Ising model on the pyrochlore lattice, with J₁ and J₄

The infinite pyrochlore lattice has sites (0,0,0), (1,1,0), (1,0,1), (0,1,1), repeated with periods (2,2,0), (2,0,2) and (0,2,2), with metric R² = x² + y² + z². Each site has a spin σ = ±1, and H = Σ J σᵢσⱼ, counting each pair once, with couplings labelled by symmetry class.

class | R² | example | pairs per site
1 | 2 | (0,0,0) to (1,1,0) | 3
4 | 10 | (0,0,0) to (−3,1,0) | 6

Bound the ground-state energy per site, E₀, for (J₁, J₄) = (2, −1), (−1, 1) and (10, 11).

With spatial averages C = ⟨σᵢσⱼ⟩, the energy per site is E = 3J₁C₁ + 6J₄C₄. An inequality that holds in every state of a small cluster can be averaged over all the cluster's symmetry images. That makes it a linear constraint on these moments in any configuration, periodic or not. Below, a, b, c, … are the values on a cluster's sites, in order, and brackets give the classes of their pairs. Each step adds a constraint that the last optimum violates, and minimizes E again. The steps were picked from a wider search, with the final certificate known.

For (2, −1), E = 6C₁ − 6C₄. Term by term, E ≥ −12 at the moments (C₁, C₄) = (−1, 1).
On the triangle a (0,0,0), b (−3,1,0), c (0,1,1) [ac in class 1; ab, bc in 4], ⟨(a−b+c)²⟩ = 3 + 2C₁ − 4C₄ ≥ 1, as the sum is odd, so L₁ = 1 + C₁ − 2C₄ ≥ 0. It was −2 at the last optimum; now linear programming gives E ≥ −6 at (−1, 0).
On the equilateral triangle a (0,0,0), b (1,1,0), c (1,0,1) [all pairs in class 1], (a+b+c)² ≥ 1 gives L₂ = 1 + 3C₁ ≥ 0. It was −2; now E ≥ −4 at (−1/3, 1/3).
The certificate is E + 4 = 3L₁ + L₂, in which no term is negative. From above, a search of periodic cells suggests σ = −1 only at (0,0,0), (1,5,0), (1,0,1), (3,2,1), (2,3,1), (0,5,1), (0,2,2), (1,3,2), with periods (2,0,2), (2,4,−2), (−2,4,2) (16-site cell). Per cell 32 of 48 and 32 of 96 pairs are antiparallel, which matches the optimum, so E₀ = −4.
Relative to the ordering energy (a uniformly random configuration’s energy minus this one’s), 4, the gap went 200%, 50%, 0, and dropping one constraint reopens it to 100% (L₁) or 50% (L₂). For general couplings the multipliers are −3J₄ on L₁ and J₁ + J₄ on L₂. Varying J₄ alone, the proof holds for −2 ≤ J₄ ≤ 0. Below −2 the structure is beaten by σ = +1 everywhere, with moments (1, 1). Above 0 it is beaten by σ = −1 only where y ≡ 0 mod 2 (4-site cell), with moments (−1/3, −1/3).

For (−1, 1), E = −3C₁ + 6C₄. With L₁ and L₂, E ≥ −9 at (1, −1).
On the tetrahedron a (0,1,1), b (0,0,0), c (3,−1,0), d (3,2,1) [ab in 1; bc, cd, da in 4], one of a = b, b ≠ c, c ≠ d, d ≠ a must fail. Their failure rates obey (1 − C₁)/2 + 3(1 + C₄)/2 ≥ 1, or L₃ = 2 − C₁ + 3C₄ ≥ 0. It was −2; now E ≥ −5 at (1, −1/3).
On the tetrahedron a (2,−1,1), b (1,0,1), c (0,0,0), d (−1,−1,0) [ab, bc, cd in 1; da in 4], one of a = b, b = c, c = d, d ≠ a must fail. Their failure rates obey 3(1 − C₁)/2 + (1 + C₄)/2 ≥ 1, or L₄ = 2 − 3C₁ + C₄ ≥ 0. It was −4/3; now E ≥ −9/2 at (1/2, −1/2).
The certificate is E + 9/2 = (15/8)L₃ + (3/8)L₄. Take σ = +1 only where x + y − z ≡ 0 mod 8 (8-site cell). Per cell 6 of 24 and 36 of 48 pairs are antiparallel, which matches the optimum, so E₀ = −9/2.
Relative to the ordering energy, 9/2, the gap went 100%, 11%, 0, and dropping one constraint reopens it to 56% (L₃) or 11% (L₄). In this structure (1,1,0) and (1,1,4) and their periodic copies can each change at no cost, and no two share a term, so the residual entropy is at least (1/4) ln 2 per site.

For (10, 11), E = 30C₁ + 66C₄. With L₁ to L₄, E ≥ −184/3 at (−1/3, −7/9).
On the sites of L₁, (a+b+c)² ≥ 1 gives L₅ = 1 + C₁ + 2C₄ ≥ 0. It was −8/9; now E ≥ −168/5 at (1/5, −3/5).
On a cluster of 12 sites, optimized weights (not listed), checked on all 2¹² states, give L₆ = 25 + 19C₁ + 56C₄ ≥ 0. It was −24/5; now E ≥ −32 at (−1/3, −1/3).
The certificate is E + 32 = (71/28)L₂ + (33/28)L₆. Take σ = −1 only where y ≡ 0 mod 2 (4-site cell). Per cell 8 of 12 and 16 of 24 pairs are antiparallel, which matches the optimum, so E₀ = −32.
Relative to the ordering energy, 32, the gap went 92%, 5.0%, 0, and dropping one constraint reopens it to 5.0% (L₆). Dropping just L₂ costs nothing. For general couplings the multipliers are (28J₁ − 19J₄)/28 on L₂ and 3J₄/28 on L₆. Varying J₄ alone, the proof holds for 0 ≤ J₄ ≤ 280/19. Below 0 the structure is beaten by σ = −1 only at (0,0,0), (1,5,0), (1,0,1), (3,2,1), (2,3,1), (0,5,1), (0,2,2), (1,3,2), with periods (2,0,2), (2,4,−2), (−2,4,2) (16-site cell), with moments (−1/3, 1/3).

The searches whose results were kept took 1 s.